When does the finite-range well r⁶(1 − r²) first bind in the s wave? Pointwise and averaged bounds

Take H = −∇² − g v(r) (ħ = 1, mass ½) in the continuum in three dimensions, with v(r) = r⁶(1 − r²) for r < 1 and v = 0 beyond. Bound states with ℓ = 0 appear at g = g₁, g₂, …. Write the radial function at zero energy as f, and bound g₁ by iterating from f₀ = 1 − r/2. Compare the start 1 − r⁴/5, and the case of ℓ = 1.

Bounds are rounded outwards (lower ones down, upper ones up), and Temple's parameter ρ is rounded down. Errors and gaps come from the printed numbers.

Let h = Gf be the bounded solution of −h″ − 2h′/r = v f on r ≤ 1 with h′(1) = −h(1), which joins on to the radial function 1/r outside. G has a positive kernel and eigenvalues 1/gⱼ, so g₁ lies between the extremes of f/Gf for any positive f (Collatz–Wielandt). Put fₙ₊₁ = Gfₙ.

v f₀ = r⁶ − r⁷/2 − r⁸ + r⁹/2
f₁ = 59/3960 − r⁸/72 + r⁹/180 + r¹⁰/110 − r¹¹/264
f₀/f₁ has an interior minimum just above 42 at r ≈ 0.94, and has its maximum 1/(59/3960) = 3960/59 ≈ 67.119 at r = 0. Then f₂ is found in the same way, but not written out.

G is symmetric, so aᵢ₊ⱼ = ∫₀¹ r² v fᵢ fⱼ dr depends only on i + j, and each aₖ/aₖ₊₁ is a Rayleigh quotient above g₁.
a₀ = 1/9 − 1/10 − 3/44 + 1/12 − 1/52 = 181/25740 ≈ 0.007031857
a₁ ≈ 0.000161884958, a₀/a₁ ≈ 43.43737
a₂ ≈ 3.73356049×10⁻⁶, a₁/a₂ ≈ 43.35940
a₃ ≈ 8.61129859×10⁻⁸, a₂/a₃ ≈ 43.35653
a₄ ≈ 1.98616483×10⁻⁹, a₃/a₄ ≈ 43.35641

Temple's inequality needs a number ρ ≤ g₂. Here Tr G = ∫₀¹ r v dr = 1/40 = 0.025, so g₁ ≤ a₁/a₂ ≤ 43.36 gives g₂ ≥ 1/(1/40 − 1/43.36) ≥ 516. With ρ = 516, g₁ ≥ (ρaₖ₊₁ − aₖ)/(ρaₖ₊₂ − aₖ₊₁) if the numerator is positive, and k = 0 gives about 0.07650078/0.001764632. The row for fₙ gives the extremes of fₙ₋₁/fₙ, and then Temple's lower and Rayleigh's upper bound from the unrounded moments up to a₂ₙ, each pair with its relative gap.

iterate | least ratio | greatest | gap/g₁ | Temple | Rayleigh | gap/g₁
f₁ | 42.0 | 67.2 | 58% | 43.3522 | 43.3595 | 0.017%
f₂ | 43.283 | 43.58 | 0.69% | 43.3564037 | 43.3564146 | 0.000025%

A validated node count gives 43.35640932 < g₁ < 43.35640934, and g₂ ≈ 1008. Measured from the middle of that interval, the last step divided the least ratio's error by 18 and Rayleigh's by 590.

Starting instead from f₀ = 1 − r⁴/5:
v f₀ = r⁶ − r⁸ − r¹⁰/5 + r¹²/5
f₁ = 19/840 − r⁸/72 + r¹⁰/110 + r¹²/780 − r¹⁴/1050
f₀/f₁ has an interior minimum just above 43.03 at r ≈ 0.76, and has its maximum 1/(19/840) = 840/19 ≈ 44.211 at r = 0.
v f₁ = 19r⁶/840 − 19r⁸/840 − r¹⁴/72 + 91r¹⁶/3960 − 67r¹⁸/8580 − 61r²⁰/27300 + r²²/1050
f₂ = 19339/37065600 − 19r⁸/60480 + 19r¹⁰/92400 + r¹⁶/19584 − 91r¹⁸/1354320 + 67r²⁰/3603600 + 61r²²/13813800 − r²⁴/630000
f₁/f₂ has an interior minimum just above 43.3471 at r ≈ 0.70, and has its maximum (584/32175)/(52519424/125489739375) = 284716425/6564928 ≈ 43.369 at r = 1.
a₀ = 1/9 − 1/11 − 2/65 + 2/75 + 1/425 − 1/475 = 169888/10392525 ≈ 0.01634713
a₁ ≈ 0.0003770225, a₀/a₁ = 159349635/3675164 ≈ 43.35851
a₂ ≈ 8.695879×10⁻⁶, a₁/a₂ ≈ 43.35646
So a₁/a₂ gives g₁ ≤ 43.356456, an error of 0.00011% instead of 0.0071%, and f₁/f₂ lies between 43.3471 and 43.370, a gap of 0.053% instead of 0.69%.

For ℓ = 1, the radial function is r f, −h″ − 4h′/r = v f with h′(1) = −3h(1), and aᵢ₊ⱼ = ∫₀¹ r⁴ v fᵢ fⱼ dr. From f₀ = 1 − 3r/4:
v f₀ = r⁶ − 3r⁷/4 − r⁸ + 3r⁹/4
f₁ = 13/3960 − r⁸/88 + r⁹/144 + r¹⁰/130 − 3r¹¹/616
f₀/f₁ has an interior minimum just above 145.1 at r ≈ 0.87, and has its maximum 1/(13/3960) = 3960/13 ≈ 304.62 at r = 0. Then f₂ is found in the same way, but not written out.
a₀ = 1/11 − 1/8 − 7/208 + 3/28 − 3/80 = 19/10010 ≈ 0.001898102
a₁ = 1871/148055600 ≈ 0.00001263714, a₀/a₁ = 3653320/24323 ≈ 150.2002
a₂ ≈ 8.437013×10⁻⁸, a₁/a₂ ≈ 149.7822
a₃ ≈ 5.634245×10⁻¹⁰, a₂/a₃ ≈ 149.7452
a₄ ≈ 3.762652×10⁻¹², a₃/a₄ ≈ 149.7413
Tr G = 1/120 ≈ 0.0083333 and g₁ ≤ a₁/a₂ ≤ 149.8 allow ρ = 603. Temple's quotient at f₂ is about (2.5537484×10⁻⁷)/(1.7054544×10⁻⁹), so the moments give 149.74005 ≤ g₁ ≤ 149.74134, while f₁/f₂ lies between 149.08 and 152.8. These gaps are 0.00086% and 2.5% of the node count's g₁ ≈ 149.741.